Bounds on the magnetization of the extended Hubbard model of polypyrrole

An infinite chain of C4H3N units is modelled by one π orbital on each of the sites A, B, C, D (carbon); E (NH). Each cell's bonds, with the far end's cell offset in brackets, are of four types:
  α: A–B, C–D, with t = 2.6
  β: B–C, with t = 2.2
  γ: D–A(1), with t = 2.2
  δ: A–E, D–E, with t = 2.1
Coordination numbers are 3 for A and D, and 2 for B, C and E.

  H = Σ_bonds [−t T_ij + V q_i q_j] + Σ_sites [(U/2) q_i² + ε q_i],

with T_ij = Σ_σ (c†_iσ c_jσ + h.c.) and q_i = n_i − Z_i. Here V = 4 and U = 10; ε = 0, Z = 1 on A, B, C and D; ε = −1, Z = 2 on E. Energies are in eV. There are n = 11/10 electrons per site, or 11/2 per cell (the neutral chain has 6 per cell, so it is doped). Let m be twice the total Sᶻ per site, and e(m) the lowest energy per site at that m. How large can m be in a ground state, with and without a field term −b m?

Bounds are rounded outwards (lower ones down, upper ones up), and the lines' intercepts down. Percentages come from the printed numbers, and the percentage of saturation is rounded up.

Lower bounds come from Anderson's argument. In a symmetry-averaged state equivalent terms have equal means, so one cell of H − μ Σ q_i − 2bSᶻ has the same mean as any cluster operator h with the same total coefficient for each type of term. That mean is at least the lowest level of h over all particle numbers, or the sum of these if several clusters share h. The equivalent sites are A ~ D and B ~ C. The coefficients are optimized on the sites C0 D0 E0 A1 (I) and A0 B0 C0 D0 (II), and then on D0 A1 B1 C1 D1 E1 A2, in 3 s a point. Sites are named by position, so B1 is site B of cell 1. Upper bounds are from matrix-product states of bond dimension up to 56. The gap between the two is given relative to the energy 2.107 that the lowest trial state gains over uncorrelated sites, filled at random so as to minimize just the on-site terms. These have energy 0.550.

At m = 1/10, with sites numbered from 1 as listed, the coefficients on four sites, at μ = −1.89 and b = 0.86, round to
  h on I = −2.77 T_12 − 2.2 T_24 − 4.2 T_23 + 8.71 q_2² + 0.81 q_4² + 2.03 q_1² + 5 q_3² + 5.41 q_1 q_2 + 4 q_2 q_4 + 8 q_2 q_3 + 0.89 q_3 + 3.06 q_2 + 0.38 q_4 + 0.98 q_1 − 1.69 Sᶻ_2 − 0.1 Sᶻ_4 − 0.16 Sᶻ_1 − 1.72 Sᶻ_3.
  h on II = −2.43(T_12 + T_34)/2 − 2.2 T_23 + 0.48(q_1² + q_4²)/2 + 7.97(q_2² + q_3²)/2 + 2.59(q_1 q_2 + q_3 q_4)/2 + 4 q_2 q_3 + 0.34(q_1 + q_4)/2 + 2.8(q_2 + q_3)/2 − 1.65(Sᶻ_1 + Sᶻ_4)/2 − 3.28(Sᶻ_2 + Sᶻ_3)/2.
With 0, 1, 2, … electrons the lowest levels are about 50.76, 16.81, −2.15, −7.019, −7.017, −7.014, −6.73, 1.66, 25.38 on I; 11.90, 0.84, −3.41, −4.555, −4.558, −4.21, −2.48, 4.35, 18.18 on II. The proved minima give e ≥ [−7.0190 − 4.5581 + 1.89 × 0.5 + 0.86 × 0.5]/5 ≥ −2.041. A separate certificate, not shown, has less rounded coefficients, and its own minima over all particle numbers give −2.040.

At m = 7/10, the coefficients on four sites, at μ = −3.04 and b = 4.56, round to
  h on I = −1.86 T_12 − 2.2 T_24 − 4.2 T_23 + 9 q_2² + 1.15 q_4² + 2.74 q_1² + 5 q_3² + 8.43 q_1 q_2 + 4 q_2 q_4 + 8 q_2 q_3 + 2.04 q_3 + 7.48 q_2 − 0.72 q_4 + 0.75 q_1 − 11.81 Sᶻ_2 − 2.66 Sᶻ_4 − 4.05 Sᶻ_1 − 9.12 Sᶻ_3.
  h on II = −3.34(T_12 + T_34)/2 − 2.2 T_23 − 0.15(q_1² + q_4²)/2 + 7.26(q_2² + q_3²)/2 − 0.43(q_1 q_2 + q_3 q_4)/2 + 4 q_2 q_3 − 0.68(q_1 + q_4)/2 + 5.33(q_2 + q_3)/2 − 3.77(Sᶻ_1 + Sᶻ_4)/2 − 14.19(Sᶻ_2 + Sᶻ_3)/2.
The levels are about 49.73, 12.12, −4.12, −8.42, −10.863, −10.866, −10.870, −2.98, 32.83 on I; 6.03, −4.75, −8.19, −8.979, −8.982, −8.82, −8.53, −0.68, 15.33 on II. The proved minima give e ≥ [−10.8702 − 8.9818 + 3.04 × 0.5 + 4.56 × 3.5]/5 ≥ −0.475. A separate certificate with less rounded coefficients gives −0.473.

The table's other lower bounds, including all those on 7 sites, come from separate certificates that are not shown. Unless stated otherwise, what follows uses the better lower bound in each row. Full polarization is m = 9/10. Each certificate holds at every m, as a line of slope b below e(m).
m | lower bound, 4 sites | lower bound, 7 sites | upper bound | gap | the better bound's line
0 | −2.081 | −1.711 | −1.557 | 7.3% | −1.711
1/10 | −2.040 | −1.668 | −1.532 | 6.5% | −1.772 + 1.033m
3/10 | −1.762 | −1.352 | −1.194 | 7.5% | −1.907 + 1.847m
1/2 | −1.241 | −0.910 | −0.808 | 4.8% | −2.219 + 2.617m
7/10 | −0.473 | −0.351 | −0.316 | 1.7% | −2.613 + 3.231m
9/10 | 0.445 | 0.445 | 0.457 | 0.57% | –
At full polarization any large enough b will do, so no line is listed.

Without a field, no line may lie above a trial energy at the ground state's m. Here the state with m = 0 reaches −1.557, so m ≤ (−1.557 + 1.907)/1.847 ≤ 0.19. That is 22% of saturation at most. By convexity and spin reversal e(0) is the minimum, so full polarization costs at least 0.445 + 1.557 = 2.002 and at most 0.457 + 1.711 = 2.168 eV per site. To beat the state with m = 7/10, saturation needs b ≥ (0.445 + 0.316)/0.2 ≥ 3.805.

In a field, m minimizes e − bm. A line a + sm and a trial value Φ of e − bm then require a + (s − b)m ≤ Φ.
  At b = 0.6 the state with m = 1/10 reaches −1.592, so m ≤ (−1.592 + 1.907)/(1.847 − 0.6) ≤ 0.26.
  At b = 1.3 the state with m = 1/10 reaches −1.662, so m ≤ (−1.662 + 2.219)/(2.617 − 1.3) ≤ 0.43.
  At b = 1.9 the state with m = 3/10 reaches −1.764, so m ≥ (−1.764 + 1.711)/(0 − 1.9) ≥ 0.02 and m ≤ (−1.764 + 2.219)/(2.617 − 1.9) ≤ 0.64.
  At b = 2.6 the state with m = 7/10 reaches −2.136, so m ≥ (−2.136 + 1.907)/(1.847 − 2.6) ≥ 0.30 and m ≤ (−2.136 + 2.613)/(3.231 − 2.6) ≤ 0.76.

Convexity also brackets the field that holds a given m between chords (lower limits under 0.01 are left out):
  m = 1/10: b ≤ (−0.808 + 1.668)/0.4 ≤ 2.15
  m = 3/10: b ≥ (−1.352 + 1.532)/0.2 ≥ 0.90 and b ≤ (−0.316 + 1.352)/0.4 ≤ 2.59
  m = 1/2: b ≥ (−0.910 + 1.532)/0.4 ≥ 1.55 and b ≤ (−0.316 + 0.910)/0.2 ≤ 2.97
  m = 7/10: b ≥ (−0.351 + 0.808)/0.2 ≥ 2.28 and b ≤ (0.457 + 0.351)/0.2 ≤ 4.04